Delsarte–Yudin bounds for 22 particles on the sphere S¹⁹ with the logarithmic repulsion −ln r

N = 22 classical particles lie on the unit sphere in ℝ²⁰, and r is the chord between two. The energy E sums −ln r over all 231 pairs, and E₀ is its minimum.

Bounds are rounded outwards (lower ones down, upper ones up). Gaps come from the printed bounds.

With t = x·y = 1 − r²/2, a pair has f(t) = −½ ln(2 − 2t). The zonal polynomials of S¹⁹ are P₁ = t, P₂ = (20t² − 1)/19, P₃ = (22t³ − 3t)/19, P₄ = (176t⁴ − 44t² + 1)/133, … By the addition theorem, each structure factor S_k = 1 + (1/11) Σ_pairs P_k(t) is a sum of squares. For h = Σ c_k P_k,
E = 242 c₀ − 11 h(1) + Σ_pairs (f − h) + 11 Σ_(k≥1) c_k S_k,
so E₀ ≥ 242 c₀ − 11 h(1) if h ≤ f and c₁, c₂, … ≥ 0.

Where should h touch f? The uniform moments are ⟨t^j⟩ = 0, 1/20, 0, … If S₁ to S_m vanished, a particle's 21 partners would have Σ t^j = 22⟨t^j⟩ − 1 = −1, 1/10, −1, … up to j = m. Rule m, the Gauss or Radau quadrature for these sums, puts w partners at each root t of a polynomial. As f's derivatives are nonnegative, its Hermite interpolant there is an h ≤ f. Each has c_k ≥ 0, and proves E₀ ≥ 11 Σ w f. The last column is the rule's own 1 + Σ w P_(m+1)(t), which no real configuration can make negative. All entries are calculated from the unrounded t and w.
m | polynomial | t (w) | f(t) | lower bound | S_(m+1)
1 | 21t + 1 | −1/21 (21) | −0.3698 | −85.432 | −0.055
2 | (t + 1)(200t + 9) | −1 (0.06), −0.045 (20.94) | −0.6931, −0.3686 | −85.3481 | 1.1
At m = 3, 10t² + 190t + 9 has a root outside (−1, 1). Rule 2 has S₄ = 1.2, S₅ = 0.91, S₆ = 1.0, S₇ = 0.95, S₈ = 1.1, and nothing negative up to k = 14, so by duality those degrees add nothing.

For an explicit h of degree 2, round the nodes to −1, −0.05, −0.05 (doubled where h is tangent). Calculated unrounded and shown to 6 decimals, f's divided differences are
order 0: −0.693147, −0.370969, −0.370969
order 1: 0.339135, 0.47619
order 2: 0.144269
h = −0.693147 + 0.339135(t + 1) + 0.144269(t + 1)(t + 0.05)
= −0.346798 + 0.490617t + 0.144269t²
= −0.339585 + 0.490617 P₁ + 0.137055 P₂.
Here f − h = (t + 1)(t + 0.05)² f⁽³⁾(ξ)/6 ≥ 0, h(1) = 0.288087 and E₀ ≥ −85.349.

The best of 1000 numerical descents has, numerically, the same distances around every particle. Its pairs lie at t = −1/10 (×110), 0 (×121), where f = −0.3942, −0.3466. Its verified energy gives −85.3481 ≤ E₀ ≤ −85.3005. Random positions average −76.939, so the correlation energy (the amount that the upper bound saves) is 8.362. Relative to the correlation energy, the gap is 1.6% at degree 1 and 0.57% at 2.

Of the remaining gap of 0.0476, Σ (f − h) supplies over 99.9% (all shares are uncertified, and from unrounded values). Here the trial's pairs are assigned to the relaxed optimum's nearest shell in t:
r | partners, relaxed | partners, trial | share of gap
1.446 | 20.9 | 21 | over 99.9%
2.000 | 0.058 | 0 | 0%
The S_k supply under 0.1%. Forbidding P_k at degree 2 adds the last column to the relative gap. A 0 means zero within the solvers' tolerance.
k | c_k | loss
1 | 0.492 | 894%
2 | 0.138 | 1.0%
In every row, the relaxed S_k, trial S_k and share of gap are 0.

No slack term can exceed the gap, so a ground state has every r ≥ 1.04 (by interval bounds on the last f − h; the trial's least is 1.414) and S₁ ≤ 0.0476/(11c₁) ≤ 0.0088, or |Σx| ≤ 0.44.